# Aronszajn's intermediate Hamiltonians, which keep a few squares of a positive perturbation: 5 electrons in 4 orbitals of C₅⁻ as a square pyramid with edges of 1.55 Å

C₅⁻, as a square pyramid (apex last) with edges of 1.55 Å. We keep 5 electrons in 4 localized ROHF/6-31G orbitals of the doublet, and freeze the other 26. Filled in the mean field: 1 = s(C2), 2 = p(C1) − p(C2) − p(C3) + p(C4). Half filled: 3 = p(C1) − p(C2) + p(C3) − p(C4). Empty: 4 = σ*(C1–C2). The exchange integrals (pq|pq) listed below are rounded up, to keep the repulsion positive.

H = Σ h_pq E_pq + ½ Σ (pq|rs) (E_pq E_rs − δ_qr E_ps), where E_pq = a†_p↑ a_q↑ + a†_p↓ a_q↓. It is defined by these rounded integrals, in units of 5 millihartree, with h_pq = h_qp and (pq|rs) = (qp|rs) = (rs|pq). Any others are zero.
h11 = −386, h22 = −382, h33 = −282, h44 = −260, h12 = 33, h13 = −2, h14 = 21, h23 = −22, h24 = −21, h34 = −24
(11|11) = 110, (11|22) = 70, (11|33) = 66, (11|44) = 90, (22|22) = 89, (22|33) = 72, (22|44) = 83, (33|33) = 69, (33|44) = 74, (44|44) = 116
(12|12) = 6, (13|13) = 9, (14|14) = 10, (23|23) = 15, (24|24) = 11, (34|34) = 12
(11|12) = −5, (11|13) = 11, (11|14) = −8, (11|23) = 13, (11|24) = 13, (11|34) = 14, (22|12) = −5, (22|13) = −5, (22|14) = −5, (33|12) = −1, (33|13) = −2, (33|14) = −1, (44|12) = −9, (44|13) = −2, (44|14) = −8, (44|23) = 19
(12|13) = 3, (12|14) = 5, (12|23) = −4, (12|24) = −1, (13|14) = 4, (13|23) = 3, (13|24) = 4, (13|34) = 5, (14|23) = −1, (14|24) = −4, (14|34) = −2, (24|34) = 10

Proved bounds are rounded outwards, and the gaps between them come from the printed numbers. Means, estimates and other approximate numbers below are rounded one at a time, so a list of them can miss its exact total in the last digit, and one that shows as zero may just be small.

Let E be the lowest energy of 5 electrons in a doublet. The plan is to write H = B + V, where B's spectrum is known and V is positive, and then to keep just enough of V. We use the whole space to decide what to keep. But the proof needs V's action on only a few states, so it also works when there are infinitely many, provided that B has only finitely many levels, and no continuum, below E. Write n1 = E_11, T12 = E_12 + E_21 and so on.

## A trial state

H is small enough to diagonalize numerically, so we use the ground state and its energy to choose a short trial state, allowing up to nine configurations and 30 determinants in all. For an upper bound, mix these configurations, where |22↑0⟩ means a†_1↑ a†_1↓ a†_2↑ a†_2↓ a†_3↑ acting on the vacuum, and so on:
φ1 = |22↑0⟩
φ2 = |2↑02⟩
φ3 = |20↑2⟩
φ4 = |02↑2⟩
φ5 = |↑2↑↓⟩ − 2|↑2↓↑⟩ + |↓2↑↑⟩
φ6 = |↑↑2↓⟩ − |↑↓2↑⟩
φ7 = |022↑⟩
φ8 = |↑220⟩
φ9 = |↑↓↑2⟩ − |↓↑↑2⟩
The determinant |22↑0⟩ has the energy −2·386 − 2·382 − 282 + 110 + 89 + 4·70 + 2·66 + 2·72 − 2·6 − 9 − 15 = −1099. By the Slater–Condon rules, the lower triangle of ⟨φi|H + 1099|φj⟩ is
φ1: 0
φ2: −10, 280
φ3: 11, 29, 350
φ4: 10, −3, 6, 313
φ5: −15, 12, 0, 15, 867
φ6: −9, 5, −8, −1, 39, 420
φ7: −4, 0, 0, 24, 30, −22, 218
φ8: −1, 0, 0, 2, −42, −21, 5, 58
φ9: 8, −10, 23, 23, 0, −6, 4, 10, 616
Take ψ = 100 φ1 + 4 φ2 − 3 φ3 − 3 φ4 + 2 φ5 + 2 φ6 + 2 φ7 + 4 φ8 − φ9. Then ⟨ψ|H + 1099|ψ⟩ = −17109 and ⟨ψ|ψ⟩ = 10088, so E ≤ −1099 − 17109/10088 ≤ −1100.69.

## Choosing the solvable part

Taking V to be the whole repulsion would leave a lowest energy of about −1848, which is far too low. So put only the repulsion of the density's fluctuation into V. That is ½ Σ (pq|rs) δE_pq δE_rs, with each δE measured from its mean in φ1, and an exact Cholesky factorization shows that it is a sum of squares. What it leaves of H is
−988.5 − 27.5 n1 − 52.5 n2 + 10.5 n3 + 85.5 n4 + 17.5 T12 + 6.5 T13 − 2.5 T23 + 2.5 T24 + 2 T34
Squaring a_p ± a_q and its adjoint bounds each ±T_pq by n_p + n_q, by 4 − n_p − n_q, and so by 2. Use the first if φ1 has fewer than two electrons in p and q, the second if it has more, and otherwise 2. Putting those squares into V too leaves
B = −1099.5 − 3.5 n1 − 32.5 n2 + 17.5 n3 + 83.5 n4

From here on, measure energies from −1099, so that the upper bound from ψ is −1.69. With the occupations written in a row, the lowest of B's 20 doublet levels are
−55 for 2210, −34 for 1220, −5 for 2120, 11 for 2201, 32 for 1211 (two states), 53 for 0221
Each square that we keep will have rank one, so adding it to B can lift only one level past a given energy. So a tight bound needs a square for each level of B below E. If no level lies between E and the energy of ψ, that is three squares.

## Keeping one square

Since V = H − B is positive, the Cauchy–Schwarz inequality gives V ≥ V|ψ⟩⟨ψ|V/⟨ψ|V|ψ⟩. More generally, for several states u,
V ≥ Σ V|u_j⟩ (S⁻¹)_jk ⟨u_k|V, with S_jk = ⟨u_j|V|u_k⟩,
because the difference is (1 − R)† V (1 − R), for R = Σ |u_j⟩ (S⁻¹)_jk ⟨u_k|V. Call B plus the right-hand side H′. It acts on each u just as H does, so it is best to start with a good trial state.
For the normalized ψ, V has a mean of about 52.2, and Vψ has a length of about 54.0, with 97% of its weight on 2210, leaving out any smaller parts.

The lowest levels of H′ are now about −34.02, −5.28 and −1.50. In its lowest state, the part of V that has been left out has a mean of about 92.05.

## The second square

Let w be the lowest state of H′, normalized, and V′ the part of V that is left out. Adding a state χ to the u raises the energy of w by ⟨χ|V′|w⟩²/⟨χ|V′|χ⟩, but the lowest level can't rise past the present second one. For each new square, we evaluate that formula for every configuration of up to six determinants that the u don't already span. The leading candidates are those in the top three, either by that formula or by their weight in w. Here are the leading candidates out of 20 configurations, with computed values.

|22↑0⟩: weight 0.002 in w, raises its energy by 5.30, new lowest level −31.54
|2↑20⟩: weight 0.000 in w, raises its energy by 4.38, new lowest level −32.83
|↑220⟩: weight 0.998 in w, raises its energy by 92.05, new lowest level −6.76

Take χ1 = |↑220⟩. For the normalized χ1, V has a mean of about 92.0, and Vχ1 has a length of about 99.6, with 85% of its weight on 1220, 3.3% on 2120, 3.1% on 1211 and 2.6% on 1121, leaving out any smaller parts.

The lowest levels of H′ are now about −6.76, −1.63 and 10.74. In its lowest state, the part of V that has been left out has a mean of about 61.99.

## The third square

|22↑0⟩: weight 0.030 in w, raises its energy by 0.41, new lowest level −6.62
|2↑20⟩: weight 0.884 in w, raises its energy by 61.74, new lowest level −1.82
|2↑02⟩: weight 0.000 in w, raises its energy by 0.82, new lowest level −6.39
|20↑2⟩: weight 0.000 in w, raises its energy by 0.54, new lowest level −6.49
2|↑2↑↓⟩ − |↑2↓↑⟩ − |↓2↑↑⟩: weight 0.001 in w, raises its energy by 0.00, new lowest level −6.76

Take χ2 = |2↑20⟩. For the normalized χ2, V has a mean of about 74.0, and Vχ2 has a length of about 78.8, with 88% of its weight on 2120, 5.2% on 1220, 2.3% on 2102 and 1.6% on 0122, leaving out any smaller parts.

The lowest levels of H′ are now about −1.82, 10.56 and 22.61. In its lowest state, the part of V that has been left out has a mean of about 0.22.
The lowest level is now within about 12% of the upper bound, which is our rule for stopping.

## Proving the bound

Completing squares in two different orders shows that the number of levels of H′ below L is the number of levels of B below L, less the number of negative eigenvalues of the Weinstein–Aronszajn matrix
W_jk = S_jk + ⟨u_j|V (B − L)⁻¹ V|u_k⟩.
Take L = −1.82, which has three levels of B below it. With the states as written, and not normalized, the lower triangle of W is about
ψ: −3491.5
χ1: −612.68, −254.19
χ2: 2391.5, 452.44, −1655.1
Gaussian elimination in exact arithmetic, on the unrounded matrix, gives pivots of about −3492, −147 and −9.8, of which three are negative. So H′ has no level below L, and E ≥ −1099 − 1.82 = −1100.82.

## Result

So −1100.82 ≤ E ≤ −1100.69 is proved for this Hamiltonian. The window is 0.13 wide (about 0.65 millihartree), against the 1.69 by which the upper bound lies below the mean-field determinant. Diagonalizing in floating point gives E ≈ −1100.75, which isn't part of the proof.

# The same method for two Ge–H σ bonds of methylgermane with its Ge–H6, Ge–H7 and Ge–H8 bonds stretched to 1.95 Å

Methylgermane (CH₆Ge, SMILES C[GeH3]), with its Ge–H6, Ge–H7 and Ge–H8 bonds stretched from 1.49 to 1.95 Å. We keep 4 electrons in 4 localized RHF/def2-SVP orbitals, and freeze the other 40. Filled in the mean field: 1 = σ(Ge–H7), 2 = σ(Ge–H8). Empty: 3 = σ*(Ge–H7), 4 = σ*(Ge–H8). The exchange integrals (pq|pq) listed below are rounded up, to keep the repulsion positive.

H = Σ h_pq E_pq + ½ Σ (pq|rs) (E_pq E_rs − δ_qr E_ps), where E_pq = a†_p↑ a_q↑ + a†_p↓ a_q↓. It is defined by these rounded integrals, in units of 5 millihartree, with h_pq = h_qp and (pq|rs) = (qp|rs) = (rs|pq). Any others are zero.
h11 = −280, h22 = −280, h33 = −203, h44 = −203, h12 = −13, h13 = −2, h14 = −8, h23 = −8, h24 = −2, h34 = −14
(11|11) = 98, (11|22) = 45, (11|33) = 87, (11|44) = 49, (22|22) = 98, (22|33) = 49, (22|44) = 87, (33|33) = 85, (33|44) = 53, (44|44) = 85
(12|12) = 2, (13|13) = 24, (14|14) = 3, (23|23) = 3, (24|24) = 24, (34|34) = 4
(11|12) = 1, (11|13) = −13, (11|14) = −2, (11|23) = 7, (11|24) = 8, (11|34) = 3, (22|12) = 1, (22|13) = 8, (22|14) = 7, (22|23) = −2, (22|24) = −13, (22|34) = 3, (33|12) = 1, (33|13) = −10, (33|14) = −2, (33|23) = 5, (33|24) = 9, (33|34) = 2, (44|12) = 1, (44|13) = 9, (44|14) = 5, (44|23) = −2, (44|24) = −10, (44|34) = 2
(12|13) = 3, (12|14) = 1, (12|23) = 1, (12|24) = 3, (12|34) = 1, (13|14) = 2, (13|23) = −1, (13|24) = 2, (13|34) = −1, (14|23) = 1, (14|24) = −1, (14|34) = 2, (23|24) = 2, (23|34) = 2, (24|34) = −1

Let E be the lowest energy of 4 electrons in a singlet.

## A trial state

H is small enough to diagonalize numerically, so we use the ground state and its energy to choose a short trial state, allowing up to nine configurations and 30 determinants in all. For an upper bound, mix these configurations, where |20↑↓⟩ means a†_1↑ a†_1↓ a†_3↑ a†_4↓ acting on the vacuum, and so on:
φ1 = |2200⟩
φ2 = |2002⟩ + |0220⟩
φ3 = |20↑↓⟩ − |20↓↑⟩ + |02↑↓⟩ − |02↓↑⟩
φ4 = |0022⟩
φ5 = |↑↓20⟩ − |↓↑20⟩ + |↑↓02⟩ − |↓↑02⟩
φ6 = |2020⟩ + |0202⟩
φ7 = |2↑↓0⟩ − |2↓↑0⟩ + |↑20↓⟩ − |↓20↑⟩
φ8 = |↑↓↑↓⟩ − |↑↓↓↑⟩ − |↓↑↑↓⟩ + |↓↑↓↑⟩
The determinant |2200⟩ has the energy −2·280 − 2·280 + 98 + 98 + 4·45 − 2·2 = −748. By the Slater–Condon rules, the lower triangle of ⟨φi|H + 748|φj⟩ is
φ1: 0
φ2: 48, 310
φ3: 8, −32, 736
φ4: 0, 48, −8, 310
φ5: 4, −36, 4, −4, 652
φ6: 6, 12, −32, 6, −36, 530
φ7: 4, −16, 92, 0, 68, 32, 376
φ8: −6, 0, −72, −6, −64, 4, 48, 524
Take ψ = 200 φ1 − 31 φ2 − 3 φ3 + 5 φ4 − 2 φ5 − 2 φ6 − 2 φ7 + 2 φ8. Then ⟨ψ|H + 748|ψ⟩ = −323660 and ⟨ψ|ψ⟩ = 42039, so E ≤ −748 − 323660/42039 ≤ −755.69.

## Choosing the solvable part

Taking V to be the whole repulsion would leave a lowest energy of about −1124, which is far too low. So put only the repulsion of the density's fluctuation into V. That is ½ Σ (pq|rs) δE_pq δE_rs, with each δE measured from its mean in φ1, and an exact Cholesky factorization shows that it is a sum of squares. What it leaves of H is
−572 − 57.5 n1 − 57.5 n2 + 11 n3 + 11 n4 − 9 T12 − 2 T13 − 0.5 T14 − 0.5 T23 − 2 T24 − 6 T34
Squaring a_p ± a_q and its adjoint bounds each ±T_pq by n_p + n_q, by 4 − n_p − n_q, and so by 2. Use the first if φ1 has fewer than two electrons in p and q, the second if it has more, and otherwise 2. Putting those squares into V too leaves
B = −618 − 48.5 n1 − 48.5 n2 + 5 n3 + 5 n4

From here on, measure energies from −748, so that the upper bound from ψ is −7.69. With the occupations written in a row, the lowest of B's 20 singlet levels are
−64 for 2200, −10.5 for 2110, −10.5 for 2101, −10.5 for 1210, −10.5 for 1201, 43 for 2020, 43 for 2011, 43 for 2002
Each square that we keep will have rank one, so adding it to B can lift only one level past a given energy. So a tight bound needs a square for each level of B below E. If no level lies between E and the energy of ψ, that is five squares.

## Keeping one square

For the normalized ψ, V has a mean of about 51.1, and Vψ has a length of about 56.1, with 96% of its weight on 2200, 1.8% on 2002 and 1.8% on 0220, leaving out any smaller parts.

The lowest levels of H′ are now about −10.84, −10.50 and −10.50. In its lowest state, the part of V that has been left out has a mean of about 97.62.

## The second square

Here are the leading candidates out of 20 configurations, with computed values.

|2200⟩: weight 0.101 in w, raises its energy by 0.18, new lowest level −10.81
|2↑0↓⟩ − |2↓0↑⟩: weight 0.432 in w, raises its energy by 48.61, new lowest level −10.68
|↑2↓0⟩ − |↓2↑0⟩: weight 0.432 in w, raises its energy by 48.61, new lowest level −10.68
|↑0↓2⟩ − |↓0↑2⟩: weight 0.000 in w, raises its energy by 2.07, new lowest level −10.66

Take χ1 = |2↑0↓⟩ − |2↓0↑⟩, which raises the energy of w the most, since we choose by that while the second level is below the upper bound. For the normalized χ1, V has a mean of about 107.5, and Vχ1 has a length of about 110.9, with 94% of its weight on 2101 and 4.7% on 0121, leaving out any smaller parts.

The lowest levels of H′ are now about −10.68, −10.50 and −10.50. In its lowest state, the part of V that has been left out has a mean of about 100.73.

## The third square

|2200⟩: weight 0.059 in w, raises its energy by 0.03, new lowest level −10.68
|↑2↓0⟩ − |↓2↑0⟩: weight 0.857 in w, raises its energy by 92.49, new lowest level −10.52
|↑20↓⟩ − |↓20↑⟩: weight 0.063 in w, raises its energy by 9.08, new lowest level −10.67
|↑0↓2⟩ − |↓0↑2⟩: weight 0.000 in w, raises its energy by 3.28, new lowest level −10.51

Take χ2 = |↑2↓0⟩ − |↓2↑0⟩, which raises the energy of w the most, since we choose by that while the second level is below the upper bound. For the normalized χ2, V has a mean of about 107.5, and Vχ2 has a length of about 110.9, with 94% of its weight on 1210 and 4.7% on 1012, leaving out any smaller parts.

The lowest levels of H′ are now about −10.52, −10.50 and −7.76. In its lowest state, the part of V that has been left out has a mean of about 103.35.

## The fourth square

|2200⟩: weight 0.006 in w, raises its energy by 0.57, new lowest level −10.50
|2↑↓0⟩ − |2↓↑0⟩: weight 0.496 in w, raises its energy by 52.56, new lowest level −10.51
|20↑↓⟩ − |20↓↑⟩: weight 0.000 in w, raises its energy by 1.89, new lowest level −10.51
|↑20↓⟩ − |↓20↑⟩: weight 0.496 in w, raises its energy by 52.56, new lowest level −10.51

Take χ3 = |2↑↓0⟩ − |2↓↑0⟩, which raises the energy of w the most, since we choose by that while the second level is below the upper bound. For the normalized χ3, V has a mean of about 103.5, and Vχ3 has a length of about 109.6, with 89% of its weight on 2110, 4.8% on 2011 and 3.0% on 1120, leaving out any smaller parts.

The lowest levels of H′ are now about −10.51, −7.77 and 33.78. In its lowest state, the part of V that has been left out has a mean of about 101.27.

## The fifth square

|2200⟩: weight 0.003 in w, raises its energy by 0.28, new lowest level −10.42
|↑20↓⟩ − |↓20↑⟩: weight 0.988 in w, raises its energy by 101.27, new lowest level −7.79
|↑↓02⟩ − |↓↑02⟩: weight 0.000 in w, raises its energy by 3.02, new lowest level −9.60
|0220⟩: weight 0.000 in w, raises its energy by 0.01, new lowest level −10.50
|02↑↓⟩ − |02↓↑⟩: weight 0.000 in w, raises its energy by 4.17, new lowest level −9.40

Take χ4 = |↑20↓⟩ − |↓20↑⟩. For the normalized χ4, V has a mean of about 103.5, and Vχ4 has a length of about 109.6, with 89% of its weight on 1201, 4.8% on 0211 and 3.0% on 1102, leaving out any smaller parts.

The lowest levels of H′ are now about −7.79, 33.03 and 34.47. In its lowest state, the part of V that has been left out has a mean of about 0.12.
The lowest level is now within about 12% of the upper bound, which is our rule for stopping.

## Proving the bound

Take L = −7.79, which has five levels of B below it. With the states as written, and not normalized, the lower triangle of W is about
ψ: −18125
χ1: 8591, −8372
χ2: 8591, −408, −8372
χ3: −1693, 745, −1216, −7718
χ4: −1693, −1216, 745, −92.5, −7718
Gaussian elimination in exact arithmetic, on the unrounded matrix, gives pivots of about −18125, −4300, −1178, −3930 and −1305, of which five are negative. So H′ has no level below L, and E ≥ −748 − 7.79 = −755.79.

## Result

So −755.79 ≤ E ≤ −755.69 is proved for this Hamiltonian. The window is 0.10 wide (about 0.50 millihartree), against the 7.69 by which the upper bound lies below the mean-field determinant. Diagonalizing in floating point gives E ≈ −755.74, which isn't part of the proof.

# The same method for two Ge–H σ bonds of methylgermane with its Ge–H6, Ge–H7 and Ge–H8 bonds stretched to 2.30 Å

Methylgermane (CH₆Ge, SMILES C[GeH3]), with its Ge–H6, Ge–H7 and Ge–H8 bonds stretched from 1.49 to 2.30 Å. We keep 4 electrons in 4 localized RHF/def2-SVP orbitals, and freeze the other 40. Filled in the mean field: 1 = σ(Ge–H7), 2 = σ(Ge–H8). Empty: 3 = σ*(Ge–H7), 4 = σ*(Ge–H8). The exchange integrals (pq|pq) listed below are rounded up, to keep the repulsion positive.

H = Σ h_pq E_pq + ½ Σ (pq|rs) (E_pq E_rs − δ_qr E_ps), where E_pq = a†_p↑ a_q↑ + a†_p↓ a_q↓. It is defined by these rounded integrals, in millihartree, with h_pq = h_qp and (pq|rs) = (qp|rs) = (rs|pq). Any others are zero.
h11 = −1261, h22 = −1261, h33 = −999, h44 = −999, h12 = −63, h13 = −21, h14 = −32, h23 = −32, h24 = −21, h34 = −56
(11|11) = 436, (11|22) = 205, (11|33) = 399, (11|44) = 225, (22|22) = 436, (22|33) = 225, (22|44) = 399, (33|33) = 398, (33|44) = 244, (44|44) = 398
(12|12) = 8, (13|13) = 120, (14|14) = 15, (23|23) = 15, (24|24) = 120, (34|34) = 15
(11|12) = 5, (11|13) = −55, (11|14) = −19, (11|23) = 34, (11|24) = 41, (11|34) = 11, (22|12) = 5, (22|13) = 41, (22|14) = 34, (22|23) = −19, (22|24) = −55, (22|34) = 11, (33|12) = 5, (33|13) = −45, (33|14) = −14, (33|23) = 25, (33|24) = 47, (33|34) = 4, (44|12) = 5, (44|13) = 47, (44|14) = 25, (44|23) = −14, (44|24) = −45, (44|34) = 4
(12|13) = 18, (12|14) = 5, (12|23) = 5, (12|24) = 18, (12|34) = 3, (13|14) = 13, (13|23) = −7, (13|24) = 14, (13|34) = −11, (14|24) = −7, (14|34) = 9, (23|24) = 13, (23|34) = 9, (24|34) = −11

Let E be the lowest energy of 4 electrons in a singlet.

## A trial state

H is small enough to diagonalize numerically, so we use the ground state and its energy to choose a short trial state, allowing up to nine configurations and 30 determinants in all. For an upper bound, mix these configurations, where |02↑↓⟩ means a†_2↑ a†_2↓ a†_3↑ a†_4↓ acting on the vacuum, and so on:
φ1 = |2200⟩
φ2 = |2002⟩ + |0220⟩
φ3 = |20↑↓⟩ − |20↓↑⟩ + |02↑↓⟩ − |02↓↑⟩
φ4 = |0022⟩
φ5 = |↑↓20⟩ − |↓↑20⟩ + |↑↓02⟩ − |↓↑02⟩
φ6 = |↑02↓⟩ − |↓02↑⟩ + |0↑↓2⟩ − |0↓↑2⟩
φ7 = |2020⟩ + |0202⟩
φ8 = 2|↑↑↓↓⟩ − |↑↓↑↓⟩ − |↑↓↓↑⟩ − |↓↑↑↓⟩ − |↓↑↓↑⟩ + 2|↓↓↑↑⟩
The determinant |2200⟩ has the energy −2·1261 − 2·1261 + 436 + 436 + 4·205 − 2·8 = −3368. By the Slater–Condon rules, the lower triangle of ⟨φi|H + 3368|φj⟩ is
φ1: 0
φ2: 240, 1104
φ3: 52, −172, 2656
φ4: 0, 240, −52, 1114
φ5: 28, −164, −8, −28, 2348
φ6: 0, 116, 348, −96, 404, 3584
φ7: 30, 46, −172, 30, −164, −272, 2076
φ8: −84, −168, 0, −84, 0, −60, 0, 7884
Take ψ = 200 φ1 − 43 φ2 − 7 φ3 + 9 φ4 − 5 φ5 + 3 φ6 − 3 φ7 + φ8. Then ⟨ψ|H + 3368|ψ⟩ = −2417586 and ⟨ψ|ψ⟩ = 44141, so E ≤ −3368 − 2417586/44141 ≤ −3422.7.

## Choosing the solvable part

Taking V to be the whole repulsion would leave a lowest energy of about −5065, which is far too low. So put only the repulsion of the density's fluctuation into V. That is ½ Σ (pq|rs) δE_pq δE_rs, with each δE measured from its mean in φ1, and an exact Cholesky factorization shows that it is a sum of squares. What it leaves of H is
−2564 − 268.5 n1 − 268.5 n2 − 25 n3 − 25 n4 − 41 T12 − 6 T13 − 8.5 T14 − 8.5 T23 − 6 T24 − 29 T34
Squaring a_p ± a_q and its adjoint bounds each ±T_pq by n_p + n_q, by 4 − n_p − n_q, and so by 2. Use the first if φ1 has fewer than two electrons in p and q, the second if it has more, and otherwise 2. Putting those squares into V too leaves
B = −2786 − 227.5 n1 − 227.5 n2 − 54 n3 − 54 n4

From here on, measure energies from −3368, so that the upper bound from ψ is −54.7. With the occupations written in a row, the lowest of B's 20 singlet levels are
−328 for 2200, −154.5 for 2110, −154.5 for 2101, −154.5 for 1210, −154.5 for 1201, 19 for 2020, 19 for 2011, 19 for 2002
Each square that we keep will have rank one, so adding it to B can lift only one level past a given energy. So a tight bound needs a square for each level of B below E. If no level lies between E and the energy of ψ, that is five squares.

## Keeping one square

For the normalized ψ, V has a mean of about 240, and Vψ has a length of about 262, with 99% of its weight on 2200, leaving out any smaller parts.

The lowest levels of H′ are now about −154.6, −154.5 and −154.5. In its lowest state, the part of V that has been left out has a mean of about 539.7.

## The second square

Here are the leading candidates out of 20 configurations, with computed values.

|2↑↓0⟩ − |2↓↑0⟩: weight 0.219 in w, raises its energy by 112.7, new lowest level −154.6
|2↑0↓⟩ − |2↓0↑⟩: weight 0.281 in w, raises its energy by 169.6, new lowest level −154.6
|↑2↓0⟩ − |↓2↑0⟩: weight 0.281 in w, raises its energy by 169.6, new lowest level −154.6

Take χ1 = |2↑0↓⟩ − |2↓0↑⟩. For the normalized χ1, V has a mean of about 533, and Vχ1 has a length of about 551, with 94% of its weight on 2101 and 4.8% on 0121, leaving out any smaller parts.

The lowest levels of H′ are now about −154.6, −154.5 and −154.5. In its lowest state, the part of V that has been left out has a mean of about 516.2.

## The third square

|2↑↓0⟩ − |2↓↑0⟩: weight 0.354 in w, raises its energy by 200.6, new lowest level −154.5
|↑2↓0⟩ − |↓2↑0⟩: weight 0.371 in w, raises its energy by 207.0, new lowest level −154.6
|↑20↓⟩ − |↓20↑⟩: weight 0.273 in w, raises its energy by 118.8, new lowest level −154.6

Take χ2 = |↑2↓0⟩ − |↓2↑0⟩, which raises the energy of w the most, since we choose by that while the second level is below the upper bound. For the normalized χ2, V has a mean of about 533, and Vχ2 has a length of about 551, with 94% of its weight on 1210 and 4.8% on 1012, leaving out any smaller parts.

The lowest levels of H′ are now about −154.6, −154.5 and −55.4. In its lowest state, the part of V that has been left out has a mean of about 492.8.

## The fourth square

|2200⟩: weight 0.001 in w, raises its energy by 0.1, new lowest level −154.5
|2↑↓0⟩ − |2↓↑0⟩: weight 0.499 in w, raises its energy by 246.4, new lowest level −154.5
|↑20↓⟩ − |↓20↑⟩: weight 0.499 in w, raises its energy by 246.4, new lowest level −154.5
|↑↓↑↓⟩ − |↑↓↓↑⟩ − |↓↑↑↓⟩ + |↓↑↓↑⟩: weight 0.000 in w, raises its energy by 14.7, new lowest level −154.5

Take χ3 = |2↑↓0⟩ − |2↓↑0⟩. For the normalized χ3, V has a mean of about 497, and Vχ3 has a length of about 527, with 89% of its weight on 2110, 4.5% on 2011 and 2.9% on 1120, leaving out any smaller parts.

The lowest levels of H′ are now about −154.5, −55.4 and −6.8. In its lowest state, the part of V that has been left out has a mean of about 489.8.

## The fifth square

|2200⟩: weight 0.000 in w, raises its energy by 0.0, new lowest level −154.5
|2002⟩: weight 0.000 in w, raises its energy by 1.2, new lowest level −154.3
|↑20↓⟩ − |↓20↑⟩: weight 0.993 in w, raises its energy by 489.8, new lowest level −55.4
|↑↓02⟩ − |↓↑02⟩: weight 0.000 in w, raises its energy by 14.2, new lowest level −151.3
|02↑↓⟩ − |02↓↑⟩: weight 0.000 in w, raises its energy by 20.0, new lowest level −150.4

Take χ4 = |↑20↓⟩ − |↓20↑⟩. For the normalized χ4, V has a mean of about 497, and Vχ4 has a length of about 527, with 89% of its weight on 1201, 4.5% on 0211 and 2.9% on 1102, leaving out any smaller parts.

The lowest levels of H′ are now about −55.4, −7.5 and −6.1. In its lowest state, the part of V that has been left out has a mean of about 5.4.
The lowest level is now within about 12% of the upper bound, which is our rule for stopping.

## Proving the bound

Take L = −55.5, which has five levels of B below it. With the states as written, and not normalized, the lower triangle of W is about
ψ: −12651
χ1: 3967, −4537
χ2: 3967, −383, −4537
χ3: 2557, 410, −642, −3238
χ4: 2557, −642, 410, 126, −3238
Gaussian elimination in exact arithmetic, on the unrounded matrix, gives pivots of about −12651, −3293, −3068, −2201 and −1836, of which five are negative. So H′ has no level below L, and E ≥ −3368 − 55.5 = −3423.5.

## Result

So −3423.5 ≤ E ≤ −3422.7 is proved for this Hamiltonian. The window is 0.8 millihartree wide, against the 54.7 by which the upper bound lies below the mean-field determinant. Diagonalizing in floating point gives E ≈ −3422.9, which isn't part of the proof.